17 free fermions in a decomino

· · · A ·
B · · C D
E F G H ·
· I J · ·

A to J are unit squares. Spinless fermions fill the lowest 17 levels λₙ of the continuum −∇² in their union, which has hard walls. Bound each level and the total energy. Which level is sin πx sin πy?

Bounds are rounded outwards (lower ones down, upper ones up). Gaps and percentages come from the printed bounds.

With area 10, the Li–Yau bound on the sum is 2π×17²/10 ≥ 181.5. Cutting the region into rectangles, and freeing each side that isn't entirely wall, lowers every level. A rectangle's levels are π² times the sum of (half-waves/length)² along x and y:

piece | size | hard on | levels/π²
AC | 1×2 | left, top | (1/2)² + (1/4)² = 5/16; (1/2)² + (3/4)² = 13/16; (1/2)² + (5/4)² = 29/16; (3/2)² + (1/4)² = 37/16; too high: (3/2)² + (3/4)² = 45/16
BE | 1×2 | left, bottom, top | (1/2)² + (1/2)² = 1/2; (1/2)² + 1 = 5/4; (1/2)² + (3/2)² = 5/2; (3/2)² + (1/2)² = 5/2; too high: (3/2)² + 1 = 13/4
D | 1×1 | right, bottom, top | (1/2)² + 1 = 5/4; too high: (3/2)² + 1 = 13/4
FGIJ | 2×2 | bottom, top | 0 + (1/2)² = 1/4; (1/2)² + (1/2)² = 1/2; 0 + 1 = 1; (1/2)² + 1 = 5/4; 1 + (1/2)² = 5/4; 1 + 1 = 2; 0 + (3/2)² = 9/4; (1/2)² + (3/2)² = 5/2; (3/2)² + (1/2)² = 5/2; too high: 1 + (3/2)² = 13/4
H | 1×1 | right, bottom | (1/2)² + (1/2)² = 1/2; (1/2)² + (3/2)² = 5/2; (3/2)² + (1/2)² = 5/2; too high: (3/2)² + (3/2)² = 9/2

Hard partitions raise every level:

piece | size | levels/π²
ACH | 1×3 | 1 + (1/3)² = 10/9; 1 + (2/3)² = 13/9; 1 + 1 = 2; 1 + (4/3)² = 25/9; 1 + (5/3)² = 34/9; too high: 2² + (1/3)² = 37/9
BE | 1×2 | 1 + (1/2)² = 5/4; 1 + 1 = 2; 1 + (3/2)² = 13/4; too high: 2² + (1/2)² = 17/4
D | 1×1 | 1 + 1 = 2; too high: 1 + 2² = 5
FGIJ | 2×2 | (1/2)² + (1/2)² = 1/2; (1/2)² + 1 = 5/4; 1 + (1/2)² = 5/4; 1 + 1 = 2; (1/2)² + (3/2)² = 5/2; (3/2)² + (1/2)² = 5/2; 1 + (3/2)² = 13/4; (3/2)² + 1 = 13/4; too high: (1/2)² + 2² = 17/4

Crouzeix–Raviart levels μₙ on triangles of diameter at most h give 1/λₙ ≤ 1/μₙ + (0.1893h)² (Liu). This proves λ₁₉ ≥ 35, which lets the Lehmann–Goerisch method turn 18 piecewise polynomial Ritz functions into lower bounds. Level by level, there are four lower bounds and two upper ones:

n | ≥ cut | ≥ enclosing 5×4 box | ≥ Liu | ≥ Lehmann | ≤ Ritz | ≤ partitioned
1 | 2.46 | 1.01 | 4.44 | 4.46613 | 4.46615 | 4.94
2 | 3.08 | 2.19 | 7.60 | 7.70710 | 7.70715 | 10.97
3 | 4.93 | 2.86 | 8.87 | 8.97076 | 8.97081 | 12.34
4 | 4.93 | 4.04 | 10.18 | 10.28235 | 10.28239 | 12.34
5 | 4.93 | 4.16 | 12.12 | 12.19951 | 12.19954 | 12.34
6 | 8.01 | 5.94 | 12.82 | 12.92640 | 12.92644 | 14.26
7 | 9.86 | 6.02 | 14.93 | 15.04098 | 15.04101 | 19.74
8 | 12.33 | 6.93 | 16.58 | 16.69816 | 16.69818 | 19.74
9 | 12.33 | 7.13 | 17.67 | 17.81306 | 17.81309 | 19.74
10 | 12.33 | 8.78 | 19.60 | 19.73920 | 19.73921 | 19.74
11 | 12.33 | 9.10 | 21.25 | 21.47509 | 21.47517 | 24.68
12 | 17.88 | 10.26 | 24.04 | 24.32886 | 24.32896 | 24.68
13 | 19.73 | 10.48 | 25.23 | 25.55066 | 25.55086 | 27.42
14 | 22.20 | 11.44 | 27.89 | 28.21907 | 28.21950 | 32.08
15 | 22.82 | 11.86 | 28.33 | 28.74386 | 28.74432 | 32.08
16 | 24.67 | 12.33 | 28.99 | 29.36600 | 29.36641 | 32.08
17 | 24.67 | 13.42 | 29.99 | 30.46453 | 30.46563 | 37.29

Below, bracketing sums the cut and partitioned columns, and the finer Liu row and the last row sum theirs. The other rows are separate runs. Rows with a polynomial degree use Lehmann–Goerisch and Ritz, on meshes that are plain or graded towards the re-entrant corners. Liu's totals are compared with the last upper bound.

method | size | total ≥ | total ≤ | gap/upper | time
bracketing | 5 and 4 pieces | 219 | 357 | 39% | –
Liu, h = 0.35 | 440 edges | 272.1 | – | 13% | 40 ms
Liu, h = 0.088 | 7520 edges | 310.5 | – | 1.1% | 0.7 s
degree 2 | 121 functions | no bound, as Ritz value 18 is 35.58 | 331.5 | – | 8 ms
degree 3 | 301 functions | 308.5 | 315.3 | 2.2% | 30 ms
degree 3, graded | 913 functions | 312.4 | 314.4 | 0.64% | 60 ms
degree 5, graded | 4381 functions | 313.9917 | 313.9949 | 0.0010% | 0.3 s

The function sin πx sin πy vanishes on every grid line, so 2π² = 19.739… is an exact level. Only the enclosure of λ₁₀ contains it, so it is that level, and simple. It has 10 nodal domains, which is all that Courant's theorem allows.